Proving Temple's hypothesis for ¹Σ⁺, ³Σ⁺ and ³Π in OHe⁸⁺ at R = 1.25 bohr

Two electrons move in the continuum around fixed nuclei: O and He are a distance R apart, where R = 1.25. In atomic units Ĥ = h₁ + h₂ + 1/r₁₂, with h = −∇²/2 − 8/r_O − 2/r_He. Energies omit the nuclear repulsion, 16/1.25 = 12.8. The point group is C∞v, of whose rotations about the z axis only multiples of 45° are used to sort the states. In each of the sectors ¹Σ⁺ (totally symmetric), ³Σ⁺ and ³Π (transforming like x), the levels are E₀ ≤ E₁ ≤ …, with each multiplet counted once. How much repulsion must a bound on E₁ keep for Temple's inequality to bound E₀?

Bounds are rounded outwards (lower ones and ρ down, upper ones up). Gaps and widths come from the printed numbers, and the gaps are rounded up.

For a normalized ψ of K symmetrized correlated Gaussians, λ = ⟨Ĥ⟩ is an upper bound and r = (Ĥ − λ)ψ is the residual. If λ < ρ ≤ E₁, then (Ĥ − E₀)(Ĥ − ρ) ≥ 0, which gives Temple's E₀ ≥ λ − ‖r‖²/(ρ − λ). Even with half its kinetic energy, h is certified to stay above −69. So with T the electrons' kinetic energy and any s > 0, Ĥ + c ≥ (T + s)/2 for c = 138 + s/2. Dividing the product by Ĥ + c discounts the residual's short wavelengths, and gives the weighted bound E₀ ≥ λ − μ(ρ + c)/(ρ − λ) for a certified μ ≥ 2⟨r|(T + s)⁻¹|r⟩. Both norms are rounded up far enough to cover the rounding of λ.

The states of h below −4.1 are counted by the eigenvalues above 1 of its Birman–Schwinger kernel. Expanding that in 1300 Sturmians, with a bound on the rest, shows that eigenvalue number 15 is at most 0.936, so there are only 14: 6×σ + 3×π + δ. Gaussian orbitals |i⟩ approximate those, and 6×σ + 3×π + δ more, marked °, allow for correlation. Bounds on their residuals prove h ≥ Σ eᵢ|i⟩⟨i| − 4.1(1 − P), where P projects on all 28. These are the main ones used below, with their radius about the centre of charge, their mean inverse distance from each kind of centre (which shows where they sit) and their e:

orbital | √⟨r²⟩ | ⟨1/r_O⟩ | ⟨1/r_He⟩ | e
1σ | 0.330 | 8.00 | 0.80 | −33.605
2σ | 0.683 | 1.82 | 1.36 | −10.365
1π | 0.709 | 2.02 | 0.78 | −9.527
3σ | 0.890 | 2.04 | 0.61 | −9.216
4σ | 1.1 | 1.16 | 2.20 | −6.985
2π | 1.3 | 0.96 | 0.97 | −5.298
5σ | 1.5 | 0.91 | 0.74 | −4.904
3π | 1.6 | 0.94 | 0.53 | −4.573
6σ | 1.8 | 0.94 | 0.43 | −4.399
7σ° | 1.2 | 1.47 | 1.66 | −2.832
4π° | 1.2 | 1.65 | 0.68 | −1.813
9σ° | 1.3 | 1.79 | 1.09 | −1.057
10σ° | 1.0 | 1.94 | 1.51 | −0.425
5π° | 0.81 | 2.33 | 0.81 | −0.224
6π° | 0.47 | 5.79 | 0.79 | 17.113
12σ° | 0.45 | 13.14 | 0.78 | 26.240

Without repulsion a configuration has its bare energy, the sum of its e. A state with an electron outside P is only known to lie above −33.605 − 4.1 = −37.705, a ceiling on every bound from these orbitals. Bazley's projection restores part of the repulsion: by Cauchy–Schwarz, 1/r₁₂ is at least the operator that is (Q r₁₂ Q)⁻¹ on a set Q of configurations and 0 elsewhere, so that replacement lowers every level. A bound is set either by an eigenvalue of the matrix inside Q or by something left outside. Q starts from the lowest two configurations. Each later step adds the lowest one outside if that holds the bound down, and otherwise the one that gains most at that step. The first few give a certificate: with their bare energies D on a diagonal and a rounded matrix M ≥ Q r₁₂ Q, completing squares in D + M⁻¹ − x leaves as many negative ones as there are eigenvalues below x. That is done with the exact M⁻¹ and shown rounded, without terms under 0.0005, and rounding M and x can leave it a little below the table's row for the same configurations. The conclusions use each table's last row, and not these short certificates. Each table also shows how far below λ the two bounds on E₀ fall with that ρ, rounded up.

¹Σ⁺ has 12·13/2 (σ⊗σ) + 6·7/2 (π⊗π) + 2·3/2 (δ⊗δ) = 102 configurations. With K = 64 (3.3 s), λ = −62.3588834, ‖r‖² = 25.0, s = 50, c = 163 and μ = 9.75×10⁻⁶.

added to Q | its bare energy | ρ set by | ρ | ρ − λ | Temple gap | weighted gap
nothing |  | 1σ 2σ | −43.970 | 18.3888834 | 1.36 | 0.0000632
(1σ)² | −33.605 − 33.605 = −67.210 | 1σ 2σ | −43.970 | 18.3888834 | 1.36 | 0.0000632
1σ 2σ | −33.605 − 10.365 = −43.970 | 1σ 3σ | −42.821 | 19.5378834 | 1.28 | 0.0000600
1σ 3σ | −33.605 − 9.216 = −42.821 | Q's matrix | −42.637 | 19.7218834 | 1.27 | 0.0000596
1σ 4σ | −33.605 − 6.985 = −40.590 | Q's matrix | −42.567 | 19.7918834 | 1.27 | 0.0000594
1σ 7σ° | −33.605 − 2.832 = −36.437 | Q's matrix | −42.533 | 19.8258834 | 1.27 | 0.0000593
1σ 5σ | −33.605 − 4.904 = −38.509 | Q's matrix | −42.498 | 19.8608834 | 1.26 | 0.0000592
all 102 |  | Q's matrix | −42.360 | 19.9988834 | 1.26 | 0.0000589

Dropping the repulsion already gives ρ > λ. For the first three, with x = −42.639:

rows of M | rows of M⁻¹, to four decimals | diagonal of D + M⁻¹ − x
0.274  −0.048  −0.062 | 3.7577  0.2135  0.3125 | −20.8133
−0.048  0.760  0.058 | 0.2135  1.3362  −0.0910 | 0.0052
−0.062  0.058  0.706 | 0.3125  −0.0910  1.4513 | 1.2693

The quadratic form is about −20.813(v₁ − 0.010v₂ − 0.015v₃)² + 1.274(v₃ − 0.069v₂)² + 0.0014v₂². Outside Q nothing is below 1σ 4σ at −40.590, so E₁ ≥ −42.639, against the table's −42.637.

³Σ⁺ has 12·11/2 (σ⊗σ) + 6·5/2 (π⊗π) + 2·1/2 (δ⊗δ) = 82 configurations. With K = 256 (36 s), λ = −42.49511, ‖r‖² = 19.9, s = 50, c = 163 and μ = 2.17×10⁻⁵.

added to Q | its bare energy | ρ set by | ρ | ρ − λ | Temple gap | weighted gap
nothing |  | 1σ 3σ | −42.83 | −0.33489 | no bound | no bound
1σ 2σ | −33.605 − 10.365 = −43.970 | Q's matrix | −42.69 | −0.19489 | no bound | no bound
1σ 3σ | −33.605 − 9.216 = −42.821 | Q's matrix | −41.44 | 1.05511 | 18.9 | 0.00251
1σ 6σ | −33.605 − 4.399 = −38.004 | Q's matrix | −41.39 | 1.10511 | 18.1 | 0.00239
1σ 9σ° | −33.605 − 1.057 = −34.662 | Q's matrix | −41.34 | 1.15511 | 17.3 | 0.00229
1σ 12σ° | −33.605 + 26.240 = −7.365 | Q's matrix | −41.32 | 1.17511 | 17.0 | 0.00225
1σ 10σ° | −33.605 − 0.425 = −34.030 | Q's matrix | −41.31 | 1.18511 | 16.8 | 0.00223
all 82 |  | Q's matrix | −41.24 | 1.25511 | 15.9 | 0.00211

In this order it takes two configurations to lift ρ above λ. For the first three, with x = −41.39:

rows of M | rows of M⁻¹, to four decimals | diagonal of D + M⁻¹ − x
0.782  −0.048  −0.009 | 1.2845  0.0902  0.0193 | −1.2955
−0.048  0.727  −0.204 | 0.0902  1.4346  0.1893 | 0.0036
−0.009  −0.204  1.550 | 0.0193  0.1893  0.6702 | 4.0562

The quadratic form is about 4.056(v₃ + 0.005v₁ + 0.047v₂)² − 1.296(v₁ − 0.069v₂)² + 0.0009v₂². Outside Q nothing is below 1σ 4σ at −40.590, so E₁ ≥ −41.39.

³Π has 12·6 (σ⊗π) + 6·2 (π⊗δ) = 84 configurations. With K = 128 (14 s), λ = −41.38354, ‖r‖² = 20.1, s = 50, c = 163 and μ = 5.31×10⁻⁵. This ψ also reaches ³Φ, which Bazley's bound puts above −37.705.

added to Q | its bare energy | ρ set by | ρ | ρ − λ | Temple gap | weighted gap
nothing |  | 1σ 2π | −38.91 | 2.47354 | 8.13 | 0.00267
1σ 1π | −33.605 − 9.527 = −43.132 | 1σ 2π | −38.91 | 2.47354 | 8.13 | 0.00267
1σ 2π | −33.605 − 5.298 = −38.903 | 1σ 3π | −38.18 | 3.20354 | 6.28 | 0.00207
1σ 3π | −33.605 − 4.573 = −38.178 | Q's matrix | −38.11 | 3.27354 | 6.15 | 0.00203
1σ 4π° | −33.605 − 1.813 = −35.418 | Q's matrix | −38.07 | 3.31354 | 6.07 | 0.00201
1σ 5π° | −33.605 − 0.224 = −33.829 | Q's matrix | −38.04 | 3.34354 | 6.02 | 0.00199
1σ 6π° | −33.605 + 17.113 = −16.492 | Q's matrix | −38.04 | 3.34354 | 6.02 | 0.00199
all 84 |  | Q's matrix | −38.02 | 3.36354 | 5.98 | 0.00198

Dropping the repulsion already gives ρ > λ. For the first three, with x = −38.106:

rows of M | rows of M⁻¹, to four decimals | diagonal of D + M⁻¹ − x
0.668  −0.120  −0.172 | 1.5671  0.1330  0.1793 | −3.4589
−0.120  1.284  0.096 | 0.1330  0.7940  −0.0373 | −0.0030
−0.172  0.096  1.432 | 0.1793  −0.0373  0.7224 | 0.6504

The quadratic form is about −3.459(v₁ − 0.038v₂ − 0.052v₃)² + 0.660(v₃ − 0.046v₂)² + 0.0008v₂². Outside Q nothing is below the ceiling at −37.705, so E₁ ≥ −38.106.

Below, E₀ is enclosed by λ and the smallest gap. Separate Ritz calculations bound E₁ from above. The width of E₀'s enclosure is given relative to the ionization energy (the ion's ground energy, from a separate trial function, less this level's upper bound: −33.601 + 62.358 = 28.757 for ¹Σ⁺, −33.601 + 42.495 = 8.894 for ³Σ⁺, −33.601 + 41.383 = 7.782 for ³Π).

sector | leading configurations of E₀ → E₁ (uncertified) | E₀ | width | E₁ | E₁ − E₀
¹Σ⁺ | (1σ)² (over 99%) → 1σ 2σ (95%) | [−62.3589423, −62.3588834] | 0.00020% | [−42.36, −42.315] | [19.998, 20.044]
³Σ⁺ | 1σ 2σ (97%) → 1σ 3σ (98%) | [−42.49722, −42.49511] | 0.024% | [−41.24, −41.214] | [1.255, 1.284]
³Π | 1σ 1π (98%) → 1σ 2π (99%) | [−41.38552, −41.38354] | 0.025% | [−38.02, −37.959] | [3.363, 3.427]

The second Ritz value of ψ's Gaussians, −41.186 in ¹Σ⁺ and −37.890 in ³Π, is above E₁ and would be a false ρ. The lowest triplet is ³Σ⁺, as the same methods give ³Π ≥ −41.38552 and at least −37.705 in every other sector.